Choosing moments to bound the energy of a seven-site cluster with 17 bonds in the attractive Hubbard model

The seven sites have one orbital each, and the 17 bonds are 1–2–…–7, 1–4, 1–6, 1–7, 2–5, 2–6, 2–7, 3–6, 3–7, 4–6, 4–7 and 5–7. The Hamiltonian is H = −t Σ hᵢⱼ + U Σ nᵢ↑nᵢ↓, where hᵢⱼ = Σσ (c†ᵢσ cⱼσ + h.c.) hops along a bond. Here t = 1 and U = −4, so energies are in units of t.

E₀ is the lowest energy of this finite lattice model with five electrons. Which of eight families of constraints raise a lower bound on it most?

Bounds are rounded outwards (lower ones down, upper ones up), and in the table of candidates, shares between 1.5% and 2% are rounded down. Unless stated otherwise, gaps and percentages come from the printed numbers.

The one-electron levels are −4.959, 0 (three times), 1, 1.443 and 2.516, so five free electrons leave an open shell, with three in the three orbitals at 0, at a total of −9.92. With the interaction, the best determinant found gives E₀ ≤ −15.036, and a Lanczos vector of spin 1/2 over 735 determinants gives E₀ ≤ −15.373. Their difference, 0.337, serves as the correlation energy.

A ground state chosen with total Sᶻ = ½ makes the matrix ⟨A†B⟩ positive semidefinite for A, B in any list of operators, and has ⟨A†(Σnᵢ − 5)⟩ = ⟨A†(Sᶻ − ½)⟩ = 0, so the least ⟨H⟩ under these conditions is a lower bound. The first list has 1, cᵢσ, nᵢ, nᵢ↑nᵢ↓, cᵢ↑cᵢ↓, the spins Sᵢ and their adjoints. Operators that lead to an impossible sector are set to annihilate the state. Averaging over the 24 permutations of the sites that preserve H leaves 78 unknown moments, and the bound is −17.918, which up to rounding is the free value plus U for two pairs. No state has the optimal moments found. They make site 6 empty, single and double with probabilities p₀ = 0.806, p₁ = 0.000 and p₂ = 0.194, for which Cauchy–Schwarz limits √(⟨h₁₆⟩² + ⟨h₂₆⟩² + ⟨h₃₆⟩² + ⟨h₄₆⟩² + ⟨h₅₆⟩² + ⟨h₆₇⟩²) to √(8p₁)(√p₀ + √p₂) = 0.00, yet they have √(0.582² + 0.665² + 0.582² + 0.665² + 0.582² + 0.777²) = 1.58.

At site 1 the equations of motion are
  [c₁↑, H] = −c₂↑ − c₄↑ − c₆↑ − c₇↑ − 4n₁↓c₁↑,
  [n₁↓c₁↑, H] = −4n₁↓c₁↑ − (n₁↓c₂↑ − S⁻₁c₂↓ + c†₂↓c₁↑c₁↓) − (n₁↓c₄↑ − S⁻₁c₄↓ + c†₄↓c₁↑c₁↓) − (n₁↓c₆↑ − S⁻₁c₆↓ + c†₆↓c₁↑c₁↓) − (n₁↓c₇↑ − S⁻₁c₇↓ + c†₇↓c₁↑c₁↓).
They suggest some of these eight candidates, each taken together with adjoints, spin-rotated images and i ↔ j:
- Hubbard operators: nᵢ↓cᵢ↑ on the 7 sites
- bond hops: c†ᵢσ cⱼσ′ on the 17 bonds
- spin-dressed electrons: Sᶻᵢcⱼ↑ + S⁻ᵢcⱼ↓ on the 17 bonds
- pair-dressed holes: c†ⱼ↓cᵢ↑cᵢ↓ on the 17 bonds
- spin-3/2 operators: S⁺ᵢcⱼ↓ on the 17 bonds
- assisted hops: Σσ (nᵢ,−σ − ½)c†ᵢσ cⱼσ on the 17 bonds
- distant spin dressings: Sᶻᵢcₖ↑ + S⁻ᵢcₖ↓ on the 4 pairs i, k two bonds apart
- three-site density matrices: ρ ⪰ 0 on the 34 connected triples

Each round tries every candidate left. The table gives the share of the remaining gap that it closes, and the best is kept. A row ends when its family is kept. We stop after six rounds. Figures for sets whose bounds aren't printed use unrounded values.

candidate | round 1 | round 2 | round 3 | round 4 | round 5 | round 6
Hubbard operators | 62%
bond hops | 44% | 17% | 18% | 20%
spin-dressed electrons | 29% | 10% | 25% | 19% | 15%
pair-dressed holes | 0% | 25% | 39%
spin-3/2 operators | 0% | 12% | 16% | 18% | 12% | 16%
assisted hops | 25% | 1.9% | 5% | 3% | 7% | 6%
distant spin dressings | 0% | 24% | 11% | 7% | 5% | 5%
three-site density matrices | 49% | 55%

round | added | moments | largest block | seconds for the kept set | E₀ ≥ | gap/correlation energy
1 | Hubbard operators | 108 | 11 | 0.05 | −16.347 | 289%
2 | three-site density matrices | 849 | 11 | 1.2 | −15.815 | 131%
3 | pair-dressed holes | 895 | 19 | 1.5 | −15.644 | 80%
4 | bond hops | 937 | 33 | 1.6 | −15.590 | 64%
5 | spin-dressed electrons | 1044 | 33 | 2.9 | −15.557 | 55%
6 | spin-3/2 operators | 1189 | 41 | 9.3 | −15.527 | 46%

The pair-dressed holes work together with the Hubbard operators: they raise the bound by under 0.001 in round 1, but by 0.247 in round 2. Once the Hubbard operators are in, the gain from bond hops falls from 1.132 to 0.169. Leaving one family out of the final set multiplies its gap by 3.0 (Hubbard operators), 2.7 (three-site density matrices), 1.59 (pair-dressed holes), 1.16 (bond hops), 1.24 (spin-dressed electrons) and 1.19 (spin-3/2 operators).

Here are some uncertified moments of the optima found, beside the symmetry-averaged trial state's. Spin correlations are left out where the energy needn't fix them yet.

moment | round 1 | round 2 | round 6 | trial state
⟨n₁⟩ | 0.869 | 0.998 | 1.080 | 1.262
⟨n₂⟩ | 0.819 | 0.647 | 0.534 | 0.247
⟨n₆⟩ | 0.377 | 0.355 | 0.347 | 0.360
⟨n₁↑n₁↓⟩ | 0.347 | 0.381 | 0.410 | 0.461
⟨n₂↑n₂↓⟩ | 0.257 | 0.182 | 0.121 | 0.029
⟨n₆↑n₆↓⟩ | 0.072 | 0.058 | 0.050 | 0.052
⟨h₁₂⟩ | 0.528 | 0.524 | 0.497 | 0.477
⟨h₁₆⟩ | 0.548 | 0.535 | 0.541 | 0.556
⟨h₂₆⟩ | 0.622 | 0.579 | 0.590 | 0.572
⟨h₆₇⟩ | 0.607 | 0.647 | 0.659 | 0.699
⟨S₁·S₂⟩ | – | −0.009 | −0.016 | −0.016
⟨S₁·S₆⟩ | – | −0.015 | −0.020 | −0.019
⟨S₂·S₆⟩ | – | −0.018 | −0.025 | −0.027
⟨S₆·S₇⟩ | – | −0.026 | −0.034 | −0.037

The mean occupations per one-electron orbital, each rounded on its own, are:

level | round 1 | round 2 | round 6 | trial state
−4.959 | 1.958 | 1.934 | 1.931 | 1.932
0.000 | 0.973 | 0.968 | 0.969 | 0.964
1.000 | 0.074 | 0.031 | 0.017 | 0.010
1.443 | 0.034 | 0.081 | 0.046 | 0.035
2.516 | 0.015 | 0.050 | 0.100 | 0.132

With the multipliers checked in interval arithmetic, the families kept give −15.527 ≤ E₀ ≤ −15.373. For other values of U, here is the bracket with the first list and Hubbard operators, and the share of it that one more family closes.

U | −8 | −2 | 1 | 2 | 4 | 8 | 16
E₀ ≤ | −22.071 | −12.447 | −9.445 | −9.042 | −8.401 | −7.555 | −6.709
E₀ ≥ | −23.432 | −13.034 | −9.675 | −9.459 | −9.089 | −8.545 | −7.912
bond hops | 11% | 21% | 28% | 27% | 26% | 25% | 24%
spin-dressed electrons | 8% | 8% | 87% | 87% | 83% | 78% | 72%
pair-dressed holes | 21% | 30% | 7% | 5% | 4% | 4% | 5%
spin-3/2 operators | 12% | 12% | 1% | 1% | 0.2% | 0.5% | 2%
assisted hops | 2% | 1% | 1% | 2% | 3% | 5% | 8%
distant spin dressings | 16% | 28% | 81% | 75% | 71% | 70% | 73%
three-site density matrices | 51% | 56% | 82% | 81% | 81% | 82% | 81%